How low can the energy of CrO₃ go?

48 nonrelativistic electrons move in the continuum among 4 fixed point nuclei: one of charge 24 and three of charge 8. All Coulomb terms are included. E is the infimum of the ground-state energy, in hartrees, over all positions of the nuclei. Bound it by hand.

Final and intermediate bounds are rounded outwards (lower ones down, upper ones up) unless marked ≈, with the constant K rounded down. Gaps come from the printed bounds.

1. The united atom. Drop every repulsion, and give a nucleus of charge Z the share Z/48 of the kinetic energy. The Hamiltonian becomes an average of bare atoms of charge 48, whose shells fill as 2, 8, 18, 20:
E ≥ −1152·(2 + 8/4 + 18/9 + 20/16) = −8352.

2. The nearest nucleus. The potential is linear in each nuclear charge, so at worst each is 0 or 24. By Baxter's inequality the whole potential energy is at least −Σ 49/dᵢ, where dᵢ is electron i's distance from the nearest nucleus. The kinetic energy at density ρ is at least K∫ρ^(5/3) (Lieb–Thirring), with K = 2.23 (Frank, Hundertmark, Jex and Nam), and Kρ^(5/3) − Wρ ≥ −cW₊^(5/2) with c = 0.4(0.6/K)^(3/2). Here c ≤ 0.0559. For W = 49/d − 49/0.22, ∫W₊^(5/2) ≤ 4·(5π²/4)·49^(5/2)·√0.22 ≤ 389100, so
E ≥ −0.0559·389100 − 48·49/0.22 ≥ −32442.

3. Teller's theorem. By Lieb and Oxford, Σ 1/rᵢⱼ averages at least the Hartree energy D less 1.68∫ρ^(4/3). Since 1.68ρ^(4/3) ≤ 0.18ρ^(5/3) + 0.84²ρ/0.18, that costs 0.84²·48/0.18 ≤ 188.2 and leaves K = 2.05, with c ≤ 0.0634. What remains is a Thomas–Fermi functional, in which atoms never bind, so each nucleus can be treated alone. The tangent to D at a cloud that screens Z/r to W = Z/(r(1 + ar)²) costs 0.4Z²a, and ∫W^(5/2) = (35π²/32)Z^(5/2)/√a.
Cr, with a = 2.6: 0.4·24²·2.6 + 0.0634·(35π²/32)·24^(5/2)/√2.6 ≤ 1797
O, with a = 1.8: 0.4·8²·1.8 + 0.0634·(35π²/32)·8^(5/2)/√1.8 ≤ 138.5
So E ≥ −1797 − 3·138.5 − 188.2 ≥ −2401.

4. Separate atoms as the trial state. For this bound, take the fillings 1s² 2p⁶ 2s² 3d¹⁰ 3s² 3p² and 1s² 2p⁶, which needn't be the atom's own. Average over determinants and drop exchange. By Newton's theorem each pair repels by at most ⟨1/r⟩ of its later member, so each subshell sees a point charge Z* and can be hydrogenic. Within a nodeless one there is a further factor 1 − C(4n, 2n)/16ⁿ, at most 5/8 for 1s, 0.73 for 2p and 0.78 for 3d. Some combination of hydrogenic 2p and 3p is orthogonal to the 2p already chosen, and serves as 3p with energy at most −Z*²/18; likewise for 2s and 3s.
Cr 1s²: Z* = 24 − 5/16 = 23.6875, energy −2·23.6875²/2 ≤ −561.0
Cr 2p⁶: Z* = 24 − 2 − 2.5·0.73 = 20.175, energy −6·20.175²/8 ≤ −305.2
Cr 2s²: Z* = 24 − 8 − 0.5 = 15.5, energy −2·15.5²/8 ≤ −60.0
Cr 3d¹⁰: Z* = 24 − 10 − 4.5·0.78 = 10.49, energy −10·10.49²/18 ≤ −61.1
Cr 3s²: Z* = 24 − 20 − 0.5 = 3.5, energy −2·3.5²/18 ≤ −1.3
Cr 3p²: Z* = 24 − 22 − 0.5 = 1.5, energy −2·1.5²/18 = −0.25
O 1s²: Z* = 8 − 5/16 = 7.6875, energy −2·7.6875²/2 ≤ −59.09
O 2p⁶: Z* = 8 − 2 − 2.5·0.73 = 4.175, energy −6·4.175²/8 ≤ −13.07
Adding the atoms, E ≤ −988.85 − 3·72.16 ≤ −1205.

Result: −2401 ≤ E ≤ −1205. Relative to the trial state's total binding, 1205, the gaps are 593% (united atom), 2592% (Baxter and Lieb–Thirring) and 99.3% (Teller). Step 1 isn't extensive: for 3 copies of CrO₃ the united atom gives −10368·(2 + 8/4 + 18/9 + 32/16 + 50/25 + 34/36) ≈ −113500, below step 2's −97326.